TM gap above band 4 of a rectangular photonic crystal of round rods, with plane group p2mg

Light in the plane of an infinite crystal obeys −∇²E = (2πν)² εE, for the field perpendicular to the plane, where ν is 1 over the vacuum wavelength. The cell is spanned by perpendicular vectors of lengths 1 and 0.8. With centres in fractional coordinates, ε = 16 in discs of radius 0.04 centred at (1/4, 1/4) and (3/4, 3/4); ε = 16 in discs of radius 0.06 centred at (0, 0) and (1/2, 0); and ε = 1 elsewhere. Bound max ν₄(k) and min ν₅(k) over the Brillouin zone.

Bounds, including that on |k|, are rounded outwards (lower ones down, upper ones up). So are the percentages that bound gap/midgap, which come from the printed bounds on ν.

Wave vectors are listed in the reciprocal basis, so exp(2πi G·r) is periodic for integers G = (h, j), and |G|² = h² + 1.5625j². The discs fill f = 2×π×0.04²/0.8 ≈ 0.01257 and 2×π×0.06²/0.8 ≈ 0.02827 of the cell. So ε has mean 1.613 and Fourier coefficients 15 × Σ f F S, where F = 2J₁(x)/x at x = 2π|G| × radius, and S is the mean of exp(−2πi G·r) over the centres. These are the first few, with each entry calculated from unrounded values:

G | G² | x | F | S | coefficient
(1, 0) | 1 | 0.25, 0.38 | 0.992, 0.982 | 0, 0 | 0
(0, 1) | 1.5625 | 0.31, 0.47 | 0.988, 0.972 | 0, 1 | 0.412
(1, 1) | 2.5625 | 0.40, 0.60 | 0.980, 0.955 | −1, 0 | −0.185
(2, 0) | 4 | 0.50, 0.75 | 0.969, 0.931 | −1, 1 | 0.212
(2, 1) | 5.5625 | 0.59, 0.89 | 0.957, 0.904 | 0, 1 | 0.384
(0, 2) | 6.25 | 0.63, 0.94 | 0.951, 0.893 | −1, 1 | 0.199
(1, 2) | 7.25 | 0.68, 1.02 | 0.944, 0.877 | 0, 0 | 0

Write [g] for a function's matrix in the kept plane waves. Ritz's method, with [ε], gives upper bounds. By Cauchy–Schwarz, multiplication by a positive g is at least the operator that is [1/g]⁻¹ on those waves and 0 on the rest. Apply that to g = c − ε, with a constant c > 16. The omitted waves then decouple and see ε = c. So replacing [ε] by c − [1/g]⁻¹ gives lower bounds, so long as each omitted wave has |k + G|² ≥ cν².

Symmetry and time reversal leave 1/4 of the zone, a quadrilateral with corners Γ = (0, 0), X = (1/2, 0), Y = (0, 1/2) and S = (1/2, 1/2). There |k| ≤ 0.801, so c = (least omitted |G| − 0.801)²/1.16², rounded down, serves up to ν = 1.16. Where a coarse search puts the edges:

waves | next G² | c | ν₄ at Y | ν₅ at Y | time
15 | 6.25 | 2.14 | ≤ 0.954, no lower bound | ≤ 0.998, no lower bound | 4 ms
47 | 18.0625 | 8.84 | ≤ 0.889, no lower bound | ≤ 0.968, no lower bound | 6 ms
133 | 55.0625 | 32.5 | [0.790, 0.853] | [0.905, 0.947] | 37 ms
353 | 140.5625 | 90.8 | [0.8341, 0.8421] | [0.9330, 0.9380] | 0.2 s

With 353 waves, the symmetry points and corners have:

k | vacuum ν² | ν₄ | ν₅
Γ | 0, 1 (×2), 25/16 (×2) | [0.781, 0.788] | [1.069, 1.076]
X | 1/4 (×2), 29/16 (×4) | [0.784, 0.792] | [1.058, 1.063]
Y | 0.39 (×2), 1.39 (×4) | [0.834, 0.843] | [0.933, 0.938]
S | 0.64 (×4), 2.64 (×4) | [0.691, 0.696] | [0.994, 1.000]

The quadratic form is convex in k. So on a triangle, the top Ritz value in the centre's four lowest states is greatest at a corner, and bounds ν₄ from above. Five triangles give ν₄ ≤ 0.871:

corners | its ν there
Γ, (0, 1/4), (1/4, 1/4) | 0.819, 0.812, 0.824
Γ, X, S | 0.861, 0.843, 0.821
(0, 1/4), Y, (1/4, 1/4) | 0.815, 0.867, 0.813
(1/4, 1/4), Y, (1/4, 1/2) | 0.809, 0.871, 0.813
(1/4, 1/4), (1/4, 1/2), S | 0.835, 0.806, 0.717

For ν₅, take the lower-bound form, replace it by its tangent in k at the centre, and add a large penalty, of rank four, on its own four lowest states there. The least eigenvalue is then at most ν₅², and concave in k, so it's least at a corner. Five triangles give ν₅ ≥ 0.887:

corners | its ν there
Γ, (0, 1/4), (1/4, 1/4) | 1.054, 0.976, 0.975
Γ, X, (1/4, 1/4) | 1.048, 1.012, 0.968
(0, 1/4), Y, (1/4, 1/4) | 0.975, 0.897, 0.974
(1/4, 1/4), Y, S | 0.966, 0.887, 0.933
(1/4, 1/4), X, S | 0.980, 0.989, 0.911

Now bisect the worst cell repeatedly, each half keeping its parent's bound if that is better.

triangles | max ν₄ ≤ | min ν₅ ≥ | gap/midgap ≥ | time
2 + 2 | 0.884 | 0.813 | not proved | 0.2 s
5 + 5 | 0.871 | 0.887 | 1.8% | 0.5 s
20 + 20 | 0.843 | 0.932 | 10.0% | 2.0 s
80 + 80 | 0.843 | 0.933 | 10.1% | 9.2 s

So 0.843 < ν < 0.933 has no TM mode. Conversely ν₄ ≥ 0.8341 at Y and ν₅ ≤ 0.938 there too, which encloses both edges and limits the ratio to 11.8%. Before rounding, the cutoff's uncertainty in those two levels makes up nearly all of the enclosures' combined width. Those two Ritz states hold 75% and 38% of their electric energy where ε = 16.

TE modes fill this gap: band 3 runs from below 0.781 at S to above 1.159 at X.

With 147 waves and other sizes:

radius | max ν₄ | min ν₅
0.025, 0.045 | [0.906, 1.046] | [0.980, 1.072]
0.035, 0.055 | [0.803, 0.911] | [0.912, 0.985]
0.045, 0.065 | [0.727, 0.797] | [0.864, 0.912]
0.055, 0.075 | [0.664, 0.712] | [0.821, 0.858]